The ground-state spin of V₁₃ as a 13-site fragment of the kagome lattice

All 13 sites are V⁴⁺ (s = 1/2). H = Σ J Sᵢ·Sⱼ over 16 bonds (model values, cm⁻¹):
J = 20 on 1–2, 1–3, 2–3, 3–5, 3–6, 4–5, 5–6, 6–7, 7–10, 8–9, 9–10, 9–11, 10–11, 11–12, 11–13, 12–13
Without diagonalizing, which total spin from 1/2 to 13/2 has the least energy E(S)? M is the total Sᶻ.

Bounds are rounded outwards (lower ones down, upper ones up). Differences and the percentage come from the printed bounds.

Lieb–Mattis fails on the loop 1–2–3–1, with its 3 antiferromagnetic bonds. A best collinear state turns 3, 4, 7, 8, 11 down and frustrates 1–2, 5–6, 9–10, 12–13, for an energy −80 + 2×20 = −40 and |M| = 3/2. Others tie with it at |M| = 1/2.

S(A) sums the spins on the sites A, and a ⊗ b → c gives the sizes of two spins and of their sum. In a coupled state Sᵢ acts as gᵢS(A) (projection theorem), with g = 1 at first. Joining A to B adds the energy K times the product S(A)·S(B), where K = Σ J gᵢgⱼ over the bonds between them:
  Align S(7,11) to 1: g = 1/2.
  S₁ with S₂, 1/2 ⊗ 1/2 → 0: product (0 − 0.75 − 0.75)/2 = −0.75, K = 20, energy −15.
  S₈ with S₉, 1/2 ⊗ 1/2 → 0: product (0 − 0.75 − 0.75)/2 = −0.75, K = 20, energy −15.
  S₄ with S₅, 1/2 ⊗ 1/2 → 0: product (0 − 0.75 − 0.75)/2 = −0.75, K = 20, energy −15.
  S₁₂ with S₁₃, 1/2 ⊗ 1/2 → 0: product (0 − 0.75 − 0.75)/2 = −0.75, K = 20, energy −15.
  S(7,11) with S₁₀, 1 ⊗ 1/2 → 1/2: product (0.75 − 2 − 0.75)/2 = −1, K = 2×20×(1/2) = 20, energy −20; g scales by (2 − 1)/0.75 = 4/3 and −1/3.
  S₃ with S(7,10,11), 1/2 ⊗ 1/2 → 1: product (2 − 0.75 − 0.75)/2 = 0.25, K = 0, energy 0; g scales by 1/2 and 1/2.
  S(3,7,10,11) with S₆, 1 ⊗ 1/2 → 1/2: product (0.75 − 2 − 0.75)/2 = −1, K = 20×(1/2) + 20×(1/3) = 50/3, energy −50/3.
So min E ≤ −4×15 − 20 − 50/3 = −290/3, with S = 1/2 carried by S(3,6,7,10,11). A matrix-product state certifies E(1/2) ≤ −101.26. Any sector with a lower bound above that is out.

Split H − 20M into solvable pieces, whose minima add up to a lower bound. M′ is a piece's own M:
  20 S₄·S₅ − 20M′ is least at 1/2 ⊗ 1/2 → 0: 20×(−0.75) − 20×0 = −15; likewise S₈·S₉
  20 S₇·S(6,10) − 20M′ is least at 1/2 ⊗ 1 → 1/2: 20×(−1) − 20×(1/2) = −30
  10 S(1,2,3)² − 20M′ is least at spin 1/2: 10×0.75 − 20×(1/2) = −2.5; likewise S(11,12,13)²
  10 S(3,5,6)² is least at spin 1/2: 10×0.75 = 7.5; likewise S(9,10,11)²
The pieces' fields total 20 on every site. Subtract the squares' s(s+1) terms, 90. The sum is −2×15 − 30 − 2×2.5 + 2×7.5 − 90 = −140, so at M = S, E(S) ≥ −140 + 20S. That reaches −101.26 at S ≈ 1.94, and excludes S ≥ 5/2.

A moment bound minimizes ⟨H⟩ requiring only ⟨O†O⟩ ≥ 0 for spin polynomials O of a given degree (at degree 3, scalars and vectors on connected sites), and that S² acts as S(S+1) in the moments used. Optimality adds two facts about a sector's lowest state: ⟨[H, Sᵢ·Sⱼ×Sₖ]⟩ = 0, and ⟨[O, [H, O]]⟩ ≥ 0 for O = Σ c Sᵢ·Sⱼ. Certified bounds on E(S) (costs are for S = 1/2):
S | multiplets | degree 1 (31 moments, <0.1 s) ≥ | degree 2 (633, 0.5 s) ≥ | + optimality (633, 1 s) ≥ | + degree 3 (1081, 2 s) ≥ | trial ≤
1/2 | 429 | −150.01 | −101.48 | −101.39 | −101.28 | −101.26
3/2 | 572 | −146.78 | −95.10 | −94.21 | −92.61 | −92.07
The spins not listed are already excluded.

Degree 1 removes none; degree 2 removes S = 3/2. E(1/2) is enclosed to 0.02 cm⁻¹ (0.020% of 101.26). So the ground state has S = 1/2. The lowest level of another spin lies between −92.61 + 101.26 = 8.65 and −92.07 + 101.28 = 9.21 cm⁻¹ higher.

Uncertified, symmetrized ⟨Sᵢ·Sⱼ⟩ at S = 1/2 in the last relaxation (trial state in brackets), for one bond of each symmetry class: −0.75 (−0.75) on 1–2, 0.00 (0.00) on 1–3, −0.15 (−0.15) on 3–5, −0.48 (−0.48) on 3–6, −0.69 (−0.69) on 4–5, −0.02 (−0.02) on 5–6, −0.44 (−0.44) on 6–7.